Bose–Hubbard model on the star lattice at fixed chemical potential: moment bootstrap

Each site of the infinite star lattice (the 3.12.12 tiling, whose triangles are joined by link bonds) holds any number of bosons, n = b†b. A site has 2 triangle bonds and 1 link bond.
H = −Σ_triangle (b_i†b_j + h.c.) − 0.1 Σ_link (b_i†b_j + h.c.) + Σ n_i(n_i − 1) − (3/2) Σ n_i.
Bound e, the lowest energy per site over all particle numbers.

Bounds and proved ranges are rounded outwards (lower ends down, upper ends up). Gaps come from the rounded bounds.

For a first lower bound, dropping (b_i − b_j)†(b_i − b_j) ≥ 0 from every bond leaves n(n − 1) − 3.6n on each site. For n = 0, 1, 2, … this convex function starts 0, −3.6, −5.2, −4.8, −2.4, so e ≥ −5.2.

Trial states give the upper bounds −3.9479 from a mean-field product with ⟨n⟩ = 2.08 and |⟨b⟩| = 1.38; −4.1523 from a product of clusters of 3 sites.

The bootstrap works with the moments of a large periodic lattice's ground state, which stays a ground state when averaged over the space group, complex conjugation and the global phase. Let 1 be a neighbour of site 0 across a triangle bond and 2 be a neighbour across a link bond, and average over the choices. Then
e = −(3/2)⟨n⟩ + ⟨b†²b²⟩ − 2⟨b₀†b₁⟩ − 0.1⟨b₀†b₂⟩.
Minimizing this under constraints that the ground state obeys gives a lower bound. For any operators O, the matrix ⟨O†O′⟩ is positive (positivity), and ⟨[H, O]⟩ = 0 (stationarity). As no O can lower the energy, the matrix G(O, O′) = ½⟨O†[H, O′] + O′†[H, O]⟩ is positive too (stability). For example,
G(b, b) = (3/2)⟨n⟩ − 2⟨b†²b²⟩ + 2⟨b₀†b₁⟩ + 0.1⟨b₀†b₂⟩
G(b†, b†) = −3/2 + (5/2)⟨n⟩ + 2⟨b†²b²⟩ − 2⟨b₀†b₁⟩ − 0.1⟨b₀†b₂⟩
G(n, n) = 2⟨b₀†b₁⟩ + 0.1⟨b₀†b₂⟩
G(b², b²) = ⟨b†²b²⟩ − 4⟨b†³b³⟩ + 4⟨b₀†²b₀b₁⟩ + 0.2⟨b₀†²b₀b₂⟩
G(b†b², b†b²) = −½⟨b†²b²⟩ − (9/2)⟨b†³b³⟩ − 2⟨b†⁴b⁴⟩ + 4⟨b₀†²b₀b₁⟩ + 0.2⟨b₀†²b₀b₂⟩ + 2⟨b₀†³b₀²b₁⟩ + 0.1⟨b₀†³b₀²b₂⟩
G(b†², b†²) = −2 + 20⟨n⟩ + 23⟨b†²b²⟩ + 4⟨b†³b³⟩ − 8⟨b₀†b₁⟩ − 0.4⟨b₀†b₂⟩ − 4⟨b₀†²b₀b₁⟩ − 0.2⟨b₀†²b₀b₂⟩
G(b, b†b²) = −½⟨b†²b²⟩ − 2⟨b†³b³⟩ + 2⟨b₀†²b₀b₁⟩ + 0.1⟨b₀†²b₀b₂⟩

The first rung is positivity for the operators 1, b₀², b₀³, and b, b† and n on site 0 and its 3 neighbours. Later rungs add stationarity and stability, which grow with the moments in use, and these groups of operators with their adjoints (not counting any that the first rung has):
hops (6 operators): b_i†b_j, n_j on bonds at site 0
far (36 operators): b within four steps
two-step (14 operators): b_i†b_k for two-step paths that contain site 0, other than the hops
cubics (32 operators): b_i, n_i b_i, n_i b_j, b_i†b_j² on the hops' bonds
pairs (13 operators): b_i², b_i b_j there
quartics (19 operators): b_i†²b_i², b_i†²b_i b_j, n_i n_j there
integers: ⟨O†(n₀ − m)(n₀ − m − 1)O′⟩ is positive, for m = 0…3 and O of degree 2 or less
Each dual certificate is checked in interval arithmetic. Its residual is controlled by a priori bounds ⟨b†ᵏbᵏ⟩ ≤ 2.8, 5.1, 7.9, 13, … for k = 1, 2, …, which follow from G(bᵏ, bᵏ) ≥ 0.

Each row keeps the earlier constraints. Where there was a choice, the first column shows the gap that each candidate would leave, and the best was taken. Gaps to −4.1523 are relative to the size of the best trial state's hopping energy, which is 4.13.
gap if added | added | moments | largest matrix | e ≥ | gap | seconds (other candidates excluded)
– | first rung | 9 | 5 | −5.2901 | 28% | 0.02
– | stationarity and stability | 16 | 5 | −5.2901 | 28% | 0.02
hops 3.5%, far 28%, two-step 5.8%, cubics 4.6%, pairs 28%, quartics 21%, integers 25% | hops | 60 | 11 | −4.2967 | 3.5% | 0.04
far 3.5%, two-step 3.0%, cubics 2.0%, pairs 2.4%, quartics 1.7%, integers 3.5% | quartics | 141 | 30 | −4.2212 | 1.7% | 0.08
far 1.6%, two-step 1.4%, cubics 1.4%, pairs 1.7%, integers 1.6% | cubics | 309 | 30 | −4.2081 | 1.4% | 0.3
far 1.0%, two-step 1.1%, pairs 1.4%, integers 1.4% | far | 771 | 38 | −4.1934 | 1.0% | 2
two-step 0.82%, pairs 1.0%, integers 1.0% | two-step | 771 | 44 | −4.1863 | 0.82% | 2
pairs 0.82%, integers 0.82% | pairs | 771 | 44 | −4.1863 | 0.82% | 2
– | integers | 777 | 44 | −4.1863 | 0.82% | 2
The last rung has 129 stationarity equations. Its gap is 1.9% without stability, 1.3% without cubics, 1.3% without quartics, 1.1% without far, 0.99% without two-step, 0.96% without hops, 0.85% without stationarity and still 0.82% without integers or without pairs.

Some optimal moments of the first and last rungs follow. They are uncertified, and quantities at an optimum use their unrounded values. Extremizing a moment on the last rung, with the energy held below the best trial state's, proves a range for it. A dash marks a first-rung moment that isn't in e.
moment | first rung | last rung | proved range
⟨n⟩ | 2.30 | 2.12 | 1.99 to 2.24
⟨b†²b²⟩ | 2.99 | 3.13 | 2.73 to 3.55
⟨b₀†b₁⟩ | 2.30 | 1.99 | 1.88 to 2.11
⟨b₀†b₂⟩ | 2.30 | 1.55 | 0.90 to 1.82
⟨n₀n₁⟩ | – | 4.16 | 3.67 to 4.65
⟨b†³b³⟩ | – | 2.97 | 2.29 to 3.67
At the last optimum, G(b, b†b²)² ≤ G(b, b) G(b†b², b†b²) reads 0.351² ≤ 1.05 × 4.17. The bounds leave open whether the density is exactly 2. Maximizing e under the same constraints, with no trial state, gives e ≤ −3.3568. In all, −4.1863 ≤ e ≤ −4.1523. Fitted to the last rung's moments, the operator A ≈ b₀ + 0.35n₀b₀ − 0.58 Σ_triangle b_j − 0.016 Σ_link b_j + 0.032n₀ Σ_triangle b_j − 0.007n₀ Σ_link b_j − 0.16 Σ_triangle n_j b_j − 0.0065 Σ_link n_j b_j has ⟨A†A⟩ = 0.00069 before rounding, against 2.1 for its first term alone, so its square is a nearly tight constraint.

With stationarity, stability, hops, quartics and cubics added, at other chemical potentials:
coefficient of Σ n | e ≥ | trial state's e | ⟨n⟩
−1/2 | −2.348 | −2.298 | 1.42 to 1.76
−1 | −3.213 | −3.160 | 1.68 to 2.02
−2 | −5.333 | −5.273 | 2.20 to 2.53
−5/2 | −6.586 | −6.522 | 2.46 to 2.79